A donor in a square quantum well in a strong magnetic field

A unit charge sits at the origin, and the electron is kept to −1 < z < 3 by hard walls, with no image forces. In effective atomic units the nonrelativistic electron has H = ½(p + A)² − 25 − 1/r, with A = 25(−y, x, 0), so B = 50, and the lowest Landau level is at 0. In the 3D continuum, enclose E, the second level with L_z = −1.

Bounds, including those on constants and percentages, are rounded outwards (lower ones down, upper ones up), as are the least and greatest depths. Gaps and percentages come from the printed numbers.

Binding is measured from the empty well's second level, (1/8)π² ≈ 1.233701.

The Landau level n costs 50n. Let Vₙ(z) be the attraction's element between levels 0 and n. A unit charge at the origin has V₀ = 5·[(1 − 2ζ²)g + 2ζ]/2, with ζ = 5·|z| and g = √π exp(ζ²) erfc ζ. That peaks at ½√(25π) ≤ 4.44, where (Vₙ/V₀)² = 1/8, 3/64 and 25/1024 for n = 1, 2, 3, and falls as 1/|z| − 0.04/|z|³. On n ≥ 1, a computed matrix norm gives 1/r ≤ 0.73n√B, so the attraction and E use at most 0.73/√50 + 1.2338/50 ≤ 0.13 of those levels' cost. Completing the square on them puts E between the second levels of the 1D wells V₀ and
  W = V₀ + Y/0.87,  Y = Σ Vₙχₙ over all n ≥ 1.
Freezing z gives χₙ = Vₙ/(50n), and Schur's test allows the smoothed χₙ = (50n + ½p_z²)⁻¹Vₙ, taken on the whole line. The table's Y is summed from unrounded Vₙ.
z | axial attraction | V₀ | V₁ | V₂ | frozen Y | smoothed Y
0 | ∞ | 4.43 | 1.57 | 0.96 | 0.066 | 0.048
0.075 | 13.3 | 4.06 | 1.23 | 0.66 | 0.037 | 0.032
0.15 | 6.67 | 3.47 | 0.819 | 0.36 | 0.015 | 0.015
0.3 | 3.33 | 2.51 | 0.351 | 0.10 | 0.0026 | 0.0032
0.6 | 1.67 | 1.52 | 0.0880 | 0.012 | 1.6e-4 | 2.0e-4
1.5 | 0.667 | 0.655 | 0.00776 | 2.3e-4 | 1.2e-6 | 1.3e-6

The nodes of u″ = −q²u, q² = 2(depth + ε), count the levels below ε. Take ε = −0.09 with the frozen W's greatest depth in each step, and ε = 0.16 with V₀'s least. Start from u(−1) = 0, and carry q and u′/u unrounded.
z | greatest | q | final u′/u | least | q | final u′/u
−1 to −0.5 | 1.77 | 1.83 | 1.41 | 0.963 | 1.50 | 1.61
−0.5 to −0.36 | 2.25 | 2.08 | 0.651 | 1.75 | 1.95 | 0.863
−0.36 to −0.25 | 2.8 | 2.33 | 0.0390 | 2.23 | 2.19 | 0.298
−0.25 to −0.15 | 3.49 | 2.61 | −0.654 | 2.78 | 2.42 | −0.293
−0.15 to −0.05 | 4.3 | 2.90 | −1.63 | 3.46 | 2.69 | −1.07
−0.05 to 0.1 | 4.51 | 2.97 | −4.14 | 3.86 | 2.84 | −2.83
0.1 to 0.5 | 3.9 | 2.76 | 4.87 (after a node) | 1.75 | 1.95 | 10.9 (after a node)
0.5 to 0.8 | 1.77 | 1.83 | 1.43 | 1.18 | 1.64 | 2.19
0.8 to 0.9 | 1.19 | 1.48 | 1.05 | 1.05 | 1.56 | 1.60
0.9 to 1.1 | 1.07 | 1.40 | 0.534 | 0.88 | 1.44 | 0.880
1.1 to 1.3 | 0.884 | 1.26 | 0.189 | 0.75 | 1.35 | 0.430
1.3 to 1.5 | 0.753 | 1.15 | −0.0778 | 0.653 | 1.28 | 0.0893
1.5 to 1.8 | 0.656 | 1.06 | −0.440 | 0.548 | 1.19 | −0.345
1.8 to 2.1 | 0.551 | 0.960 | −0.838 | 0.47 | 1.12 | −0.827
2.1 to 3 | 0.473 | 0.875 | −45.6 | 0.331 | 0.991 | 60.5 (after a node)
With 1 and 2 nodes, −0.09 ≤ E ≤ 0.16.

With fine steps, and χ₁ to χ_N smoothed and used in the trial f(z)(|0⟩ + Σχₙ|n⟩):
N | lower | upper | gap/binding | seconds
0 | 0.0315 | 0.0338 | 0.19% | 0.2
1 | 0.03180 | 0.03252 | 0.060% | 0.2
3 | 0.03184 | 0.03229 | 0.037% | 0.2
10 | 0.03184 | 0.03224 | 0.033% | 0.2
40 | 0.03184 | 0.03224 | 0.033% | 0.2
Relative gaps use the electron's binding energy at the best upper bound, 1.201461. The adiabatic approximation, which keeps V₀ alone, has its level between 0.03373 and 0.03380. So the fine steps account for a gap of at most 0.0059%, and that approximation misses between 0.12% and 0.17% of the binding.

The adiabatic state has ⟨V₀⟩ ≈ 0.969, ⟨z⟩ ≈ 1.3 and √⟨z²⟩ ≈ 1.54 (uncertified), and rms distance from the axis √(4/50) ≈ 0.283.

Varying L_z:
L_z | lower | upper
0 | −0.0750 | −0.0734
−1 | 0.03184 | 0.03224
−2 | 0.10235 | 0.10257
−3 | 0.15646 | 0.15661
−4 | 0.20067 | 0.20079
−5 | 0.238112 | 0.238204